At which order in the interaction does each density-matrix bound fail? Cyclic CH₄B₂, (6e, 8o)

The model geometry is planar C2v, with these bond lengths in Å: each B–C 1.58; B1–B2 1.51; C–H1, C–H2 1.09; B1–H3, B2–H4 1.19. Angles: H1–C–B1 154°, H3–B1–C 122°. H is the Coulomb Hamiltonian of 6 electrons in the 8 active orbitals of a ¹A₁ CASSCF/cc-pVDZ solution, with 7 inner orbitals (4 a₁, 1 b₁, 2 b₂) kept full. The orbitals listed are the canonical Hartree–Fock orbitals of this H. This finite model is defined by its integrals in double precision, and its lower bounds say nothing about the continuum.

Orbitals (C2v labels; main atomic weights):
1 (a₁): σ(B–B, B–H); H3/H4 1s 47%, B 2s 34%
2 (b₂): σ(B–H); H3/H4 1s 46%, B 2p 33%
3 (a₁): σ(B1–B2); B 2p 80%, B 2s 12%
4 (b₁): π*(B–C); B 2p 40%, C 2p 29%, non-valence 31%
5 (a₂): π*(B1–B2); B 2p 76%, non-valence 24%
6 (b₂): σ*(B–B, B–H); B 2s 41%, B 2p 38%
7 (a₁): σ*(B–H); H3/H4 1s 49%, B 2s 25%
8 (b₂): σ*(B–B, B–H); B 2p 56%, H3/H4 1s 34%

The determinant Φ with occupations |22200000⟩ lies at −89.4601 hartree. E is H's lowest singlet eigenvalue, in millihartree (mEh) from there, and −E will be called the correlation energy. Now let F be Φ's Fock operator and H(λ) = F + λ(H − F), with integrals again in double precision. E(λ) is its lowest singlet eigenvalue minus ⟨Φ|H(λ)|Φ⟩. How do the lower bounds on E(λ)/λ² depend on λ?

Energy bounds are rounded outwards (lower ones down, upper ones up). The gaps and percentages that follow come from the printed numbers.

⟨H⟩ is linear in the one- and two-electron density matrices (the moments), so its minimum under conditions that every state obeys is a lower bound, here certified in interval arithmetic. The minimizing moments are called the optimum. With annihilators a, occupations n = a†a and their total N, ⟨B†B⟩ ≥ 0 for any linear combination B of monomials aa (D), a†a† (Q) or a†a (G). For aaa (T1) or a†aa (T2), the three-electron terms cancel in ⟨B†B + BB†⟩ ≥ 0. The moments are spin-invariant, and obey the sum rules ⟨X(N − 6)⟩ = ⟨XS_z⟩ = 0 for X = 1 or a†a.

The orbital energies are −584, −578, −415, 337, 434, 461, 699, 811 mEh. As λ → 0, E/λ² tends to the MP2 energy. In it, moving electrons i,j → a,b gives −c(x² + y² − xy)/Δ, with the repulsion integrals x = (i,a|j,b) and y = (i,b|j,a), the rise Δ in orbital energies, and c = 1, 2 or 4 orderings of the indices. The largest terms are:
3,3 → 6,6: (3,6|3,6) = 86, so −86²/1752 = −4.2
1,2 → 7,8: (1,7|2,8) = −55 and (1,8|2,7) = −50, so −4×(55² + 50² − 55×50)/2672 = −4.2
1,2 → 6,7: (1,6|2,7) = −45 and (1,7|2,6) = −45, so −4×(45² + 45² − 45×45)/2322 = −3.5
3,3 → 4,4: (3,4|3,4) = 59, so −59²/1504 = −2.3
3,3 → 6,8: (3,6|3,8) = −44, so −2×44²/2102 = −1.8
2,2 → 7,7: (2,7|2,7) = 69, so −69²/2554 = −1.9
1,1 → 7,7: (1,7|1,7) = 66, so −66²/2566 = −1.7
From unrounded integrals, all terms add up to −35.30 (uncertified).

Bounds on E/λ², from above by the numerically exact full-CI state Ψ, with each gap as a share of that correlation energy. Pauli caps each spin orbital at one electron, and – was not solved.
λ | weight of Φ | upper | D+Pauli | DQ | DG | DQG | DQG+T1 | DQG+T1+T2
1/32 | 0.99998 | −35.655 | −32902 (92179%) | −102.6 (188%) | −39.29 (10%) | −38.42 (7.8%) | −37.074 (4.0%) | –
1/16 | 0.99993 | −36.020 | −16683 (46216%) | −102.9 (186%) | −39.70 (10%) | −38.82 (7.8%) | −37.438 (3.9%) | –
1/8 | 0.9997 | −36.7732 | −8577 (23224%) | −103.5 (181%) | −40.56 (10%) | −39.63 (7.8%) | −38.195 (3.9%) | −36.7736 (0.0011%)
1/4 | 0.9988 | −38.3788 | −4531 (11706%) | −104.8 (173%) | −42.40 (10%) | −41.38 (7.8%) | −39.834 (3.8%) | −38.3806 (0.0047%)
1/2 | 0.9941 | −42.0569 | −2516 (5882%) | −108.5 (158%) | −46.68 (11%) | −45.46 (8.1%) | −43.641 (3.8%) | −42.0666 (0.023%)
1 | 0.964 | −52.0461 | −1504 (2790%) | −128.2 (146%) | −58.66 (13%) | −56.94 (9.4%) | −54.35 (4.4%) | −52.1224 (0.15%)
2 | 0.598 | −96.48 | −1013 (950%) | −761 (689%) | −116.9 (21%) | −114.62 (19%) | −107.80 (12%) | −98.64 (2.2%)
−1/2 | 0.9969 | −30.4320 | −2616 (8496%) | −108.8 (258%) | −33.54 (10%) | −33.02 (8.5%) | −32.027 (5.2%) | −30.4367 (0.015%)
−1 | 0.991 | −26.7645 | −1491 (5471%) | −134.6 (403%) | −29.88 (12%) | −29.51 (10%) | −28.670 (7.1%) | −26.7856 (0.079%)
seconds at λ = 1 | – | – | 0.06 | 0.09 | 0.1 | 0.2 | 0.4 | 2.1

If a gap in E goes as λᵖ, then doubling λ multiplies the gap in E/λ² by 2ᵖ⁻².
conditions | λ | p
D+Pauli | 1/32 to 1/16 | 2 + log₂(16646.98/32866.345) = 1.0
DQ | 1/32 to 1/16 | 2 + log₂(66.88/66.945) = 2.0
DG | 1/32 to 1/16 | 2 + log₂(3.68/3.635) = 2.0
DQG | 1/32 to 1/16 | 2 + log₂(2.80/2.765) = 2.0
DQG+T1 | 1/32 to 1/16 | 2 + log₂(1.418/1.419) = 2.0
DQG+T1+T2 | 1/4 to 1/2 | 2 + log₂(0.0097/0.0018) = 4.4
To judge by these couplings: D+Pauli fails already at first order; DQ, DG, DQG and DQG+T1 get the second-order (MP2) term wrong; DQG+T1+T2 has an error that falls much faster than λ².

An eigenvalue is the least value of a condition's mean square over B with coefficients of norm 1. These are uncertified, like the moments below (– if above −10⁻⁵).
λ | 1/8 | 1/4 | 1/2 | 1 | 2 | −1/2 | −1
G at the DQ optimum | −0.0016 | −0.0067 | −0.029 | −0.24 | −2.0 | −0.035 | −0.16
T1 at the DQG optimum | −0.00003 | −0.00012 | −0.00061 | −0.0034 | −0.055 | −0.00029 | −0.00093
T2 at the DQG optimum | −0.00004 | −0.00016 | −0.00096 | −0.0073 | −0.099 | −0.00050 | −0.0017

At λ = 1/4, the DQ optimum violates G, for example on orbitals 1 [σ(B–B, B–H)] and 2 [σ(B–H)]. Take B₁ = a†₁↑a₂↓ and B₂ = a†₂↑a₁↓.
rounded mean of | Ψ | DQ
B₁†B₁ = (1−n₁↑)n₂↓ = n₂↓ − n₁↑n₂↓ | 0.0002 | −0.0002
B₂†B₂ = n₁↓(1−n₂↑) = n₁↓ − n₁↓n₂↑ | 0.0002 | −0.0003
B₁†B₂ = a†₂↓a₁↑a†₂↑a₁↓ = −a†₂↑a†₂↓a₁↓a₁↑ | −0.0002 | −0.0010
The last column's −0.0003 for B₂ is already impossible, and the cross term makes it worse. For B = B₁ + B₂, ⟨B†B⟩ = −0.0002 − 0.0003 − 2×0.0010 = −0.0025, against 0.0000 in Ψ.

At λ = 1/4, the DQG optimum violates T1, for example on orbitals 1 [σ(B–B, B–H)], 2 [σ(B–H)], 3 [σ(B1–B2)], 6 [σ*(B–B, B–H)] and 7 [σ*(B–H)]. Take B₁ = a₆↓a₂↑a₁↑, B₂ = a₇↓a₃↑a₁↑ and B₃ = a₆↓a₃↑a₂↑ (braces are anticommutators).
rounded mean of | Ψ | DQG
{B₁†, B₁} = n₁↑n₂↑n₆↓ + (1−n₁↑)(1−n₂↑)(1−n₆↓) = 1 − n₁↑ − n₂↑ − n₆↓ + n₁↑n₂↑ + n₁↑n₆↓ + n₂↑n₆↓ | 0.000261 | 0.000283
{B₂†, B₂} = n₁↑n₃↑n₇↓ + (1−n₁↑)(1−n₃↑)(1−n₇↓) | 0.000137 | 0.000107
{B₃†, B₃} = n₂↑n₃↑n₆↓ + (1−n₂↑)(1−n₃↑)(1−n₆↓) | 0.000118 | 0.000098
{B₁†, B₂} = [n₁↑ + (1−n₁↑)]a†₂↑a†₆↓a₇↓a₃↑ = a†₂↑a†₆↓a₇↓a₃↑ | −0.000013 | 0.000012
{B₁†, B₃} = −[n₂↑n₆↓ − (1−n₂↑)(1−n₆↓)]a†₁↑a₃↑ = (1 − n₂↑ − n₆↓)a†₁↑a₃↑ | 0.000073 | 0.000109
{B₂†, B₃} = [n₃↑ + (1−n₃↑)]a†₁↑a†₇↓a₆↓a₂↑ = a†₁↑a†₇↓a₆↓a₂↑ | 0.000084 | 0.000096
For B = B₁ + 2B₂ − 3B₃, the last column gives ⟨B†B + BB†⟩ = 0.000283 + 4×0.000107 + 9×0.000098 + 4×0.000012 − 6×0.000109 − 12×0.000096 = −0.000165, against 0.000373 in Ψ.

At λ = 1/4, the DQG optimum violates T2, for example on orbitals 2 [σ(B–H)], 3 [σ(B1–B2)], 4 [π*(B–C)] and 5 [π*(B1–B2)]. Take B₁ = a†₅↓a₄↑a₂↑ and B₂ = a†₅↓a₅↑a₃↑.
rounded mean of | Ψ | DQG
{B₁†, B₁} = n₂↑n₄↑(1−n₅↓) + (1−n₂↑)(1−n₄↑)n₅↓ = n₅↓ + n₂↑n₄↑ − n₂↑n₅↓ − n₄↑n₅↓ | 0.00020 | 0.00019
{B₂†, B₂} = n₃↑n₅↑(1−n₅↓) + (1−n₃↑)(1−n₅↑)n₅↓ | 0.00003 | 0.00001
{B₁†, B₂} = [(1−n₅↓) + n₅↓]a†₂↑a†₄↑a₅↑a₃↑ = a†₂↑a†₄↑a₅↑a₃↑ | −0.00007 | −0.00011
In the last column the cross term's size exceeds the Cauchy–Schwarz limit √(0.00019×0.00001) = 0.00004. For B = B₁ + 2B₂, ⟨B†B + BB†⟩ = 0.00019 + 4×0.00001 − 4×0.00011 = −0.00021, against 0.00004 in Ψ.

At λ = 2, the DQ optimum violates G, for example on orbitals 1 [σ(B–B, B–H)], 3 [σ(B1–B2)] and 6 [σ*(B–B, B–H)]. Take B₁ = a†₃↑a₆↑ and B₂ = a†₁↑a₆↑.
rounded mean of | Ψ | DQ
B₁†B₁ = (1−n₃↑)n₆↑ = n₆↑ − n₃↑n₆↑ | 0.107 | 0.091
B₂†B₂ = (1−n₁↑)n₆↑ = n₆↑ − n₁↑n₆↑ | 0.057 | −0.031
B₁†B₂ = −n₆↑a†₁↑a₃↑ | 0.035 | 0.460
The last column's −0.031 for B₂ is already impossible, and the cross term makes it worse. For B = B₁ − B₂, ⟨B†B⟩ = 0.091 − 0.031 − 2×0.460 = −0.860, against 0.094 in Ψ.

At λ = −1, the DG optimum violates Q, for example on orbitals 1 [σ(B–B, B–H)], 3 [σ(B1–B2)], 6 [σ*(B–B, B–H)] and 7 [σ*(B–H)]. Take B₁ = a†₇↑a†₇↓, B₂ = a†₆↑a†₆↓, B₃ = a†₃↑a†₃↓ and B₄ = a†₁↑a†₁↓.
rounded mean of | Ψ | DG
B₁†B₁ = (1−n₇↑)(1−n₇↓) = 1 − n₇↑ − n₇↓ + n₇↑n₇↓ | 0.99677 | 0.99657
B₂†B₂ = (1−n₆↑)(1−n₆↓) = 1 − n₆↑ − n₆↓ + n₆↑n₆↓ | 0.99587 | 0.99604
B₃†B₃ = (1−n₃↑)(1−n₃↓) = 1 − n₃↑ − n₃↓ + n₃↑n₃↓ | 0.00288 | 0.00301
B₄†B₄ = (1−n₁↑)(1−n₁↓) = 1 − n₁↑ − n₁↓ + n₁↑n₁↓ | 0.00137 | 0.00186
B₁†B₂ = a₇↓a₇↑a†₆↑a†₆↓ = a†₆↑a†₆↓a₇↓a₇↑ | 0.00087 | 0.00140
B₁†B₃ = a₇↓a₇↑a†₃↑a†₃↓ = a†₃↑a†₃↓a₇↓a₇↑ | 0.00958 | 0.02421
B₁†B₄ = a₇↓a₇↑a†₁↑a†₁↓ = a†₁↑a†₁↓a₇↓a₇↑ | 0.01941 | 0.01919
B₂†B₃ = a₆↓a₆↑a†₃↑a†₃↓ = a†₃↑a†₃↓a₆↓a₆↑ | 0.03603 | 0.03498
B₂†B₄ = a₆↓a₆↑a†₁↑a†₁↓ = a†₁↑a†₁↓a₆↓a₆↑ | 0.01832 | 0.01932
B₃†B₄ = a₃↓a₃↑a†₁↑a†₁↓ = a†₁↑a†₁↓a₃↓a₃↑ | 0.00114 | −0.00017
For B = B₁ + B₂ − 18B₃ − 19B₄, the last column gives ⟨B†B⟩ = 0.99657 + 0.99604 + 324×0.00301 + 361×0.00186 + 2×0.00140 − 36×0.02421 − 38×0.01919 − 36×0.03498 − 38×0.01932 − 684×0.00017 = −0.06839, against 1.12613 in Ψ.

The DQ gap is 12 times the DG gap with repulsion (λ = 1), and 35 times it with attraction (λ = −1).